The magnetization curve of a spin-(½, ½, 1) Heisenberg strip with three sites, one square and three pentagons per cell

Each cell n ∈ ℤ has spins aₙ, bₙ and cₙ of lengths ½, ½ and 1 (ħ = 1), and

H = H₀ − h Sᶻ_total, with H₀ = Σₙ [aₙ·cₙ + cₙ·bₙ₊₁ + aₙ·aₙ₊₁ + bₙ·bₙ₊₁ + bₙ·aₙ₊₁].

Bound M, the ground state's Sᶻ per cell, for h ≥ 0.

Bounds on energies, M and h are rounded outwards (lower ones down, upper ones up). Widths come from the printed bounds.

Let e(h) be the ground-state energy per cell. At h = 2.4, the translates of

K = a₁·c₁ + c₁·b₂ + a₁·a₂ + b₁·b₂ + b₁·a₂ − 1.8 aᶻ₁ − 0.6 aᶻ₂ − 0.6 bᶻ₁ − 1.8 bᶻ₂ − 2.4 cᶻ₁

add up to H. The lowest sectors of K begin at −3.089 for total Sᶻ = 0 (14 states), −4.163 for 1 (11), −4.131 for 2 (5) and −3.05 for 3 (1). So e(2.4) ≥ −4.163.

Below, L ≤ e comes in the same way from clusters of up to ten spins, with optimized weights. These are separate certificates, which are not printed, and L(2.4) = −3.886 improves on the bound from K. A matrix-product state with ⟨H₀⟩ ≤ ε and magnetization m (both rounded safely) gives e ≤ U = ε − hm, rounded up. Reversing all spins shows that M ≥ 0 for h > 0. A ground state at h is a trial state at h′, so (h′ − h)M ≤ U(h) − L(h′), and the best h′ on each side gives the last column. A cluster certificate proves M = 2 for h > 4.001.

h | ε | m | U | L | proved M
0 | −2.232 | 0 | −2.232 | −2.299 | within ±0.22
0.4 | −2.232 | 0 | −2.232 | −2.319 | 0 to 0.49
0.8 | −1.8959 | 0.5 | −2.2959 | −2.427 | 0 to 0.96
1.2 | −1.3563 | 0.9999 | −2.5561 | −2.693 | 0.32 to 1.11
1.6 | −1.3563 | 0.9999 | −2.9561 | −3.062 | 0.66 to 1.17
2 | −1.3562 | 1 | −3.3562 | −3.457 | 0.82 to 1.30
2.4 | −0.8325 | 1.2348 | −3.796 | −3.886 | 0.91 to 1.44
2.8 | −0.4415 | 1.3854 | −4.3206 | −4.391 | 1.08 to 1.57
3.2 | −0.0061 | 1.5306 | −4.904 | −4.947 | 1.28 to 1.68
3.6 | 0.4755 | 1.6722 | −5.5444 | −5.574 | 1.49 to 1.77
4 | 1.75001 | 2 | −6.24999 | −6.25001 | 1.68 to 2
4.4 | 1.75 | 2 | −7.05 | −7.05 | 2

The trial states stay at m ≈ 0 from h = 0 to 0.4, but with U − L up to 0.087 there, M is held only loosely. The trial state at h = 0 has, averaged over n, ⟨aₙ·cₙ⟩ = −0.898, ⟨cₙ·bₙ₊₁⟩ = −0.898, ⟨aₙ·aₙ₊₁⟩ = −0.154, ⟨bₙ·bₙ₊₁⟩ = −0.154 and ⟨bₙ·aₙ₊₁⟩ = −0.126.

The trial states stay at m ≈ 1 (1/2 of saturation) from h = 1.2 to 2, but with U − L up to 0.1369 there, M is held only loosely. The trial state at h = 2 has, averaged over n, ⟨aᶻₙ⟩ = 0.052, ⟨bᶻₙ⟩ = 0.052, ⟨cᶻₙ⟩ = 0.897, ⟨aₙ·cₙ⟩ = −0.200, ⟨cₙ·bₙ₊₁⟩ = −0.200, ⟨aₙ·aₙ₊₁⟩ = −0.286, ⟨bₙ·bₙ₊₁⟩ = −0.286 and ⟨bₙ·aₙ₊₁⟩ = −0.385.

At h = 1.6, the rows 0.8 and 2.4 give (−2.427 + 2.9561)/0.8 ≤ M ≤ (−2.9561 + 3.886)/0.8. That interval depends on the cluster (a run of sites in the order a₁, b₁, c₁, a₂, …) as follows.

best of up to three clusters of each length, by the sum of both L | L(0.8) | L(2.4) | M(1.6) | width, as a part of saturation | time
a₁…b₂ | −2.836 | −4.163 | 0.15 to 1.51 | 68% | 0.06 s
a₁…c₂ | −2.672 | −4.159 | 0.35 to 1.51 | 58% | 0.2 s
a₁…a₃ | −2.608 | −4.054 | 0.43 to 1.38 | 48% | 0.3 s
a₁…b₃ | −2.445 | −3.923 | 0.63 to 1.21 | 29% | 0.4 s
a₁…c₃ | −2.434 | −3.921 | 0.65 to 1.21 | 28% | 1 s
first table (up to 10 spins) | −2.427 | −3.886 | 0.66 to 1.17 | 26% | 3 s

The rounded table can't prove an exactly flat plateau, but it limits how wide one can be. A state of magnetization M has ⟨H₀⟩ ≥ L + hM for every row of the first table. To be a ground state it must lie at or below every trial energy, which is possible only between the fields listed here for chosen values of M.

M | ⟨H₀⟩ ≥ | lowest h | highest h
0 | −2.299 | 0 | (−1.8959 + 2.299)/0.5 ≤ 0.81
1 | −1.457 | (−1.457 + 1.8959)/(1 − 0.5) ≥ 0.87 | (−0.4415 + 1.457)/(1.3854 − 1) ≤ 2.64